The mixture A₄B₃C₂ in a three-dimensional trap, with Gaussian forces

Four bosons A of mass 1, three bosons B of mass 2 and two bosons C of mass 2 move in ℝ³, each with p²/2m + ½mx² (ħ = ω = 1). A pair at distance r has V = exp(−r²/2.25) for AA, V = exp(−r²/2.25) for AB, V = −2 exp(−r²/2.25) for AC, V = 0.5 exp(−r²/2.25) for BB, V = −0.5 exp(−r²/2.25) for BC and V = −0.5 exp(−r²/2.25) for CC. E is the ground-state energy.

Bounds, including those on the pairs' levels, are rounded outwards (lower ones down, upper ones up). The gap and percentages come from the printed numbers.

The total mass is 4 + 6 + 4 = 14. Post's identity makes H − 3/2 a sum of pair terms ½wp² + ½kr² + V, with k = mm′/14 and w = (m + m′)²/(14mm′). Bazley's projection certifies their levels.
pair | number | k | w | √(wk) | first order | level ≥
AA | 6 | 1/14 | 2/7 | 0.14286 | 0.2143 + 0.3852 | 0.4341
AB | 12 | 1/7 | 9/28 | 0.21429 | 0.3214 + 0.4648 | 0.6486
AC | 8 | 1/7 | 9/28 | 0.21429 | 0.3214 − 0.9295 | −0.9474
BB | 3 | 2/7 | 2/7 | 0.2857 | 0.4286 + 0.2880 | 0.6922
BC | 6 | 2/7 | 2/7 | 0.2857 | 0.4286 − 0.2880 | 0.1210
CC | 1 | 2/7 | 2/7 | 0.2857 | 0.4286 − 0.2880 | 0.1210
So E ≥ 1.5 + 6 × 0.4341 + 12 × 0.6486 − 8 × 0.9474 + 3 × 0.6922 + 6 × 0.1210 + 0.1210 = 7.2322.

The internal kinetic energy of A₄, B₃ and C₂ can be reshared, since any normalized mix of pᵢ − P/N, pⱼ − P′/N′ and two species' relative momentum is conjugate to r, with P and P′ their total momenta. A share s from N bosons of total mass M gives like pairs w = 4s/M, and n unlike pairs √w = Σ√(s(N − 1)²/Mn) + √((M + M′)²/14MM′n). A gives 0.066 (was 2/7) to AA, 0.069 (was 3/7) to AB and 0.865 (was 2/7) to AC; B gives 0.127 (was 2/7) to AB, 0.245 (was 3/7) to BB and 0.628 (was 2/7) to BC; C gives 0.593 (was 2/7) to AC, 0.234 (was 3/7) to BC and 0.173 (was 2/7) to CC (0.86 s to optimize).
pair | w, rounded down | √(wk) | first order | level ≥
AA | 0.066 × 1 ≥ 0.066000 | 0.06866 | 0.1030 + 0.5865 | 0.3576
AB | [√(0.069 × 3/16) + √(0.127 × 1/18) + √(25/1008)]² ≥ 0.12618 | 0.13426 | 0.2014 + 0.5924 | 0.5771
AC | [√(0.865 × 9/32) + √(0.593 × 1/32) + √(1/28)]² ≥ 0.66969 | 0.3093 | 0.4640 − 0.7276 | −0.5615
BB | 0.245 × 2/3 ≥ 0.16333 | 0.2160 | 0.3240 + 0.3238 | 0.6192
BC | [√(0.628 × 1/9) + √(0.234 × 1/24) + √(25/504)]² ≥ 0.34294 | 0.3130 | 0.4695 − 0.2758 | 0.1748
CC | 0.173 × 1 ≥ 0.17300 | 0.2223 | 0.3335 − 0.3202 | −0.0070
Now E ≥ 1.5 + 6 × 0.3576 + 12 × 0.5771 − 8 × 0.5615 + 3 × 0.6192 + 6 × 0.1748 − 0.0070 = 8.9782.

From above take exp(−½Σar²), with a = 0.02 for AA, 0.046 for AB, 0.36 for AC, 0.22 for BB, 0.32 for BC and 0.43 for CC. A pair has ⟨r²⟩ = (3/2)R and ⟨exp(−r²/2.25)⟩ = (1 + R/2.25)^(−3/2), where R is its resistance in a network of conductances a. Modes within A have stiffness 4 × 0.02 + 3 × 0.046 + 2 × 0.36 = 0.938, within B have stiffness 4 × 0.046 + 3 × 0.22 + 2 × 0.32 = 1.484 and within C have stiffness 4 × 0.36 + 3 × 0.32 + 2 × 0.43 = 3.26. Energies are rounded up.
pair | R | (3/4)a(1/m + 1/m′) | (3/4)kR | ⟨V⟩ | all such pairs
AA | 2/0.938 ≈ 2.132 | 0.0300 | 0.1143 | 0.3680 | 3.0738
AB | (3/4)/0.938 + (2/3)/1.484 + 1/1.704 ≈ 1.8357 | 0.0518 | 0.1967 | 0.4087 | 7.8864
AC | (3/4)/0.938 + (1/2)/3.26 + 1/3.309 ≈ 1.2552 | 0.4050 | 0.1345 | −1.0285 | −3.9120
BB | 2/1.484 ≈ 1.3477 | 0.1650 | 0.2888 | 0.2473 | 2.1033
BC | (2/3)/1.484 + (1/2)/3.26 + 1/2.383 ≈ 1.0222 | 0.2400 | 0.2191 | −0.2850 | 1.0446
CC | 2/3.26 ≈ 0.6135 | 0.3225 | 0.1315 | −0.3482 | 0.1058
With the centre of mass, E ≤ 11.8019.

So 8.9782 ≤ E ≤ 11.8019. The gap 2.8237 is 16% of the trial state's Σ|⟨V⟩| = 18.1, and resharing closed 38% of Post's. Gaussians of the unrounded widths overshoot the reshared levels by totals of 0.8875 for AA, 0.9582 for AB, 0.5413 for AC, 0.0234 for BB, 0.0655 for BC and 0.0018 for CC, leaving 0.3460 for the trial state's extra kinetic energy and rounding. Attraction wins, as E is below the free 13.5.

Changing only AB gives:
V for AB | A's share to AB | Post | reshared | upper
−exp(−r²/2.25) | 0.422 | −3.551 | −2.279 | −0.344
0.5 exp(−r²/2.25) | 0.064 | 5.668 | 7.366 | 9.180
2 exp(−r²/2.25) | 0.095 | 8.992 | 10.610 | 16.146